Frustrating spins 1/2 on a 10-site fragment of the face-centred cubic lattice

All 10 sites have spin s = 1/2. H = Σ J Sᵢ·Sⱼ over 20 bonds:
J = 1 on 1–2, 1–3, 1–5, 2–7, 2–9, 3–8, 3–9, 4–7, 5–7, 5–8, 6–8, 7–10, 8–10, 9–10
J = x on 1–7, 1–8, 1–9, 5–10, 7–9, 8–9
As x rises from 0, bound the first point x* at which the ground state's total spin changes.

Bounds are rounded outwards (lower ones down, upper ones up), and the intercepts and slopes of the states' lines are rounded up. Percentages come from the printed bounds.

Write H = A + xB. For x ≤ 0, Lieb–Mattis applies to the sublattices {1,7,8,9} and {2…6,10}, of spins 4×1/2 = 2 and 6×1/2 = 3, so S = 1. Let E be the lowest energy with S = 1, and F that of the other 5 sectors. Certified diagonalization (<0.1 s) gives, at x = 0:
S | multiplets | energy ≥ | slope ⟨B⟩ ≤
0 | 42 | −4.939 | 1.274
1 | 90 | −5.239 | 1.259
2 | 75 | −4.118 | 1.276
3 | 35 | −2.304 | 1.316
4 | 9 | 0.305 | 1.440
The one sector left out has energy ≥ 3.499.

Split B into solvable pieces, with S(…) summing spins:
  0.5 S(1,9)·S(7,8) ≥ −0.5×1×(1 + 1) = −1
  0.25 S(1,7,9)² ≥ 0.25×(1/2)×(3/2) = 0.1875; likewise S(1,8,9)²
  S₅·S₁₀ ≥ −(1/2)×(1/2 + 1) = −0.75
Pairs in several pieces get their full J: 2×0.5 = 1 on 1–7, 1–9 (and pairs equivalent by symmetry). Subtract the squares' s(s+1) terms, 1.5×0.75 = 1.125. So B ≥ −1 + 2×0.1875 − 0.75 − 1.125 = −2.5. By Weyl, F ≥ −4.939 − 2.5x while E's state at x = 0 gives E ≤ −5.238 + 1.259x, so x* ≥ 0.299/3.759 ≥ 0.0795.

E and F are concave, so they lie above their chords and below their states' lines ⟨A⟩ + x⟨B⟩. The spin holds while one of E's lines is under F's chords, and has changed once one of F's lines is under E's chords. A coarse scan first finds the spin changed at x = 1, so start there.
x = 1: E ≥ −4.345 with line −4.457 + 0.114x, and F ≥ −4.353 (S = 0) with line −3.175 − 1.177x.
  −5.238 + 1.259x minus F's chord is −0.299 at 0 and 0.374 at 1, so x* ≥ 1×0.299/0.673 ≥ 0.44.
  −3.175 − 1.177x minus E's chord is 2.064 at 0 and −0.007 at 1, so x* ≤ 1×2.064/2.071 ≤ 0.997.
x = 0.7: E ≥ −4.486 with line −5.017 + 0.761x, and F ≥ −4.187 (S = 0) with line −4.652 + 0.666x.
  [0, 0.7] is safe: at worst, where two of E's lines meet at 0.221/0.498, −4.679 < −4.463.
  −4.457 + 0.114x minus F's chord is −0.1902 at 0.7 and 0.01 at 1, so x* ≥ 0.7 + 0.3×0.1902/0.2002 ≥ 0.985.
  −3.175 − 1.177x minus E's chord is 0.4871 at 0.7 and −0.007 at 1, so x* ≤ 0.7 + 0.3×0.4871/0.4941 ≤ 0.996.
x = 0.99: E ≥ −4.3454 with line −4.4857 + 0.1419x, and F ≥ −4.3407 (S = 0) with line −3.1882 − 1.164x.
  [0.7, 0.99] is safe: at worst, at 0.99, −4.345 < −4.341.
  −4.4857 + 0.1419x minus F's chord is −0.004519 at 0.99 and 0.0092 at 1, so x* ≥ 0.99 + 0.01×0.004519/0.013719 ≥ 0.9932.
  −3.1882 − 1.164x minus E's chord is 0.00484 at 0.99 and −0.0072 at 1, so x* ≤ 0.99 + 0.01×0.00484/0.01204 ≤ 0.9941.

So 0.9932 ≤ x* ≤ 0.9941. The width is 0.091% of the lower end, and Weyl's bound reached 8.0% of that end. Classical spins start to cant near 0.610. Further diagonalization finds a ground state with S = 0 at x = 0.997, 1, 1.5, 2, 3, 5 and 10.